Freezing one spin at a time: a lower bound for a 10-site piece of the triangular lattice in the attractive Hubbard model

The sites, with one orbital each, lie on a triangular grid:

 1   2   3       4
   5       6   7
 8   9  10

The 12 nearest-neighbour bonds are 1–2–3, 6–7, 8–9–10, 1–5, 2–5, 3–6, 4–7, 5–8, 5–9 and 6–10. The Hamiltonian is H = −t Σ hᵢⱼ + U Σ nᵢ↑nᵢ↓, where hᵢⱼ = Σσ (c†ᵢσ cⱼσ + h.c.) hops along a bond. Here t = 1 and U = −4, so energies are in units of t.

We bound E₀, the lowest energy of this finite lattice model with eight electrons, from below using only 10×10 matrices.

Bounds are rounded outwards (lower ones down, upper ones up), unless marked “about”. Gaps and percentages come from the printed numbers.

The one-electron levels are −2.744, −1.806, −1.414, −0.810, 0, 0.517, 1.183, 1.414, 1.523 and 2.137, so eight free electrons close a shell below a gap of 0.810. Minimizing the one-body part and the interaction separately gives about −29.55. From above, the best determinant found gives −21.258 and a Lanczos vector of spin 0 over 44,100 determinants gives E₀ ≤ −22.643, a correlation energy of 1.385.

Every multiplet has a state with four electrons of each spin. Write H = H↑ + H↓, where H↑ has the up spins' one-body terms and half of the interaction. The down electrons don't move in H↑ (a Falicov–Kimball model), so its minimum is found by freezing them on four sites, lowering those by 2, and filling the lowest four levels. H↓ has the same minimum. There are 210 patterns, in 116 symmetry classes, and all were bounded in interval arithmetic in <0.01 s. These are the lowest eight and the highest two. A bond is cut if just one of its ends holds a frozen electron.

frozen on | equivalent patterns | bonds cut | moving electrons there | energy ≥
{2, 4, 6, 9} | 1 | 10 | 3.01 | −11.6845
{3, 5, 7, 10} | 1 | 10 | 3.03 | −11.5979
{2, 6, 7, 9} | 1 | 9 | 2.95 | −11.5728
{2, 4, 6, 8} | 2 | 9 | 2.99 | −11.5261
{1, 3, 7, 9} | 2 | 9 | 3.00 | −11.5248
{2, 4, 5, 6} | 2 | 9 | 2.91 | −11.4926
{3, 5, 7, 9} | 2 | 9 | 2.93 | −11.4848
{2, 3, 7, 9} | 2 | 8 | 2.91 | −11.4757
{1, 2, 8, 9} | 1 | 6 | 2.73 | −10.5509
{1, 2, 5, 8} | 2 | 3 | 2.55 | −10.4512

With {2, 4, 6, 9} frozen, the filled levels are −3.718, −2.990, −2.732 and −2.244, and the next is −0.325. No pattern cuts more than its 10 bonds. Before rounding, the filled levels add up to the table's first energy, so E₀ ≥ 2×(−11.6845) = −23.3690. That closes 89% of the distance from −29.55 to the upper bound and leaves 52% of the correlation energy.

Nothing yet makes the frozen and the moving electrons share one density, as the two spins do at Sᶻ = 0 in any multiplet. Adding Σ wᵢ(nᵢ↑ − nᵢ↓) to H↑ and subtracting it from H↓ leaves H unchanged, and keeps the halves mirror images. A moving electron now pays wᵢ and a frozen one −wᵢ. The table gives mean densities per spin and site for the pattern above, each rounded on its own, and tuned values of w, with w₁ = 0.

equivalent sites | frozen | moving | trial state | w
1, 8 | 0 | 0.14 | 0.25 | 0
2, 9 | 1 | 0.69 | 0.46 | −0.34
3, 10 | 0 | 0.15 | 0.35 | −0.57
4 | 1 | 0.87 | 0.49 | −0.77
5 | 0 | 0.22 | 0.37 | −0.12
6 | 1 | 0.76 | 0.51 | −0.7
7 | 0 | 0.18 | 0.50 | −0.78

lowest patterns now | bonds cut | filled levels' sum ≥ | Σw over the pattern | energy ≥
{2, 4, 6, 9} | 10 | −13.7189 | −2.15 | −11.5689
{3, 5, 7, 10} | 10 | −13.6088 | −2.04 | −11.5688
{1, 3, 7, 9} | 9 | −13.2556 | −1.69 | −11.5656
{2, 4, 6, 8} | 9 | −13.3752 | −1.81 | −11.5652
{1, 3, 5, 9} | 7 | −12.5950 | −1.03 | −11.5650
{1, 4, 5, 8} | 5 | −12.4478 | −0.89 | −11.5578

So E₀ ≥ 2×(−11.5689) = −23.1378, and the gap shrinks by 32%, to 36% of the correlation energy. For other U and electron numbers N the same steps give:

U | N | a lowest pattern at w = 0 | bonds cut | E₀ ≥ | with tuned w | E₀ ≤ (determinant)
0.5 | 8 | {1, 3, 8, 10} | 8 | −12.908 | −12.781 | −12.727
2 | 8 | {1, 3, 8, 10} | 8 | −11.338 | −10.956 | −10.277
4 | 8 | {1, 3, 4, 8} | 7 | −9.935 | −9.417 | −7.607
8 | 8 | {1, 3, 4, 8} | 7 | −8.539 | −7.986 | −5.355
16 | 8 | {1, 3, 4, 8} | 7 | −7.481 | −7.006 | −4.250
−4 | 2 | {5} | 4 | −7.257 | −6.872 | −6.439
−4 | 4 | {5, 6} | 7 | −13.333 | −12.757 | −11.873
−4 | 6 | {2, 6, 9} | 9 | −18.714 | −18.246 | −16.813
−4 | 10 | {1, 3, 7, 8, 10} | 10 | −27.504 | −27.068 | −25.289
−4 | 12 | {1, 3, 4, 7, 8, 10} | 9 | −30.874 | −30.369 | −28.848
−4 | 14 | {1, 2, 3, 4, 7, 8, 10} | 8 | −33.573 | −33.174 | −31.916